Seven quantum particles joined as a network of 10 bonds: bounds from springs

Seven distinguishable particles of mass 1 move in the one-dimensional continuum at zero total momentum. They are bonded along 12, 14, 15, 24, 25, 34, 35, 36, 37, 67, and H = Σpᵢ²/2mᵢ + Σ_bonds v(r), with ħ = 1. Bound the ground-state energy E for v = ln r and v = r.

Bounds are rounded outwards (lower ones down, upper ones up), and the constants in their formulas in the safe direction; error margins can move even an exact value by one in its last digit. Percentages come from the printed numbers.

If the kinetic energy is at least Σap², with each p conjugate to its bond, then E is at least the sum of the lowest levels e(a) of ap² + v. The naive split divides each particle's 1/2m equally among its bonds. Any springs kr²/2 on the bonds give a split that wastes nothing: if their ground state has ⟨r²⟩ = (1/2)D on a bond, then a = kD²/2 and p = Σₗ⟨rₗ·r⟩pₗ/⟨r²⟩ (optimized Hall–Post). In the tables D, a and e are rounded down in turn, and sums count each bond of a row. For k = 1 the normal modes' z = ω² solve (z − 3)²(z − 4)(z³ − 10z² + 27z − 14) = 0, and are 0.677, 3, 3, 3.64, 4, 5.68, so Σω = ΣD ≈ 10.58.
bonds | naive a | D | a
12 | 1/6 + 1/6 = 1/3 | 0.99999 | 0.49999
14, 15, 24, 25 | 1/6 + 1/6 = 1/3 | 1.02732 | 0.52769
34, 35 | 1/8 + 1/6 = 7/24 | 1.06535 | 0.56748
36, 37 | 1/8 + 1/4 = 3/8 | 1.09196 | 0.59618
67 | 1/4 + 1/4 = 1/2 | 1.15470 | 0.66666

For v = ln r, scaling gives e(a) ≥ −0.529838 + (ln a)/2. The best springs obey k ∝ 1/D, solved by iteration (0.06 s) and rounded.
bond | naive e | e at k = 1 | tuned k | D | a | e
12 | −1.0792 | −0.8765 | 1 | 1.01015 | 0.51020 | −0.8664
14 (×4) | −1.0792 | −0.8495 | 0.96 | 1.04890 | 0.52809 | −0.8491
34 (×2) | −1.1460 | −0.8132 | 0.91 | 1.11304 | 0.56368 | −0.8165
36 (×2) | −1.0203 | −0.7885 | 0.85 | 1.19070 | 0.60255 | −0.7832
67 | −0.8765 | −0.7326 | 0.78 | 1.28831 | 0.64729 | −0.7474
Summing over bonds gives E ≥ −10.6051 (naive), −8.2105 (k = 1) and −8.2096 (tuned k). Parabolas α + 3.93 kr²/2 that touch v lie above it, so envelope theory gives Σα + (1/2)Σω ≤ −11.3804 + 5.0464 × √3.93, and E ≤ −1.3763. A Gaussian with variances sD has ⟨H⟩ ≤ 1.2616/s + 5 ln s − 5.8429, so E ≤ −7.7281 at s = 0.252. Write it as exp(−ρ²/4s). Any function of this hyperradius ρ sees at most −0.84107∇² + 10 ln ρ − 13.922 in 6 dimensions, the operator that reproduces those terms, so E ≤ −7.8566.
Thus −8.2096 ≤ E ≤ −7.8566. Relative to ⟨T⟩ = 5, the three splits fall short by 55%, 7.1% and 7.1%, and the envelope misses by 130%. Tuning the springs closes under 1% of the gap left at k = 1.

For v = r, scaling gives e(a) ≥ 1.01879 a^(1/3). The best springs obey k ∝ 1/√D, solved by iteration (0.06 s) and rounded.
bond | naive e | e at k = 1 | tuned k | D | a | e
12 | 0.7063 | 0.80860 | 1 | 1.00503 | 0.50504 | 0.81132
14 (×4) | 0.7063 | 0.82327 | 0.98 | 1.03763 | 0.52757 | 0.82321
34 (×2) | 0.6756 | 0.84346 | 0.96 | 1.08573 | 0.56582 | 0.84264
36 (×2) | 0.7346 | 0.85745 | 0.94 | 1.12871 | 0.59877 | 0.85869
67 | 0.8086 | 0.88999 | 0.91 | 1.20385 | 0.65941 | 0.88675
Summing over bonds gives E ≥ 7.1605 (naive), 8.39349 (k = 1) and 8.39357 (tuned k). Parabolas α + 1.59 kr²/2 that touch v lie above it, so envelope theory gives Σα + (1/2)Σω ≤ 3.2678 + 5.1874 × √1.59, and E ≤ 9.8089. A Gaussian with variances sD has ⟨H⟩ ≤ 1.2969/s + 8.2846 √s, so E ≤ 8.4383 at s = 0.461. Functions of its hyperradius see at most −0.86460∇² + 3.5255 ρ in 6 dimensions, so E ≤ 8.4243.
Thus 8.39357 ≤ E ≤ 8.4243. Relative to the best upper bound, the three splits fall short by 15%, 0.37% and 0.36%, and the envelope misses by 16%. Tuning the springs closes under 1% of the gap left at k = 1.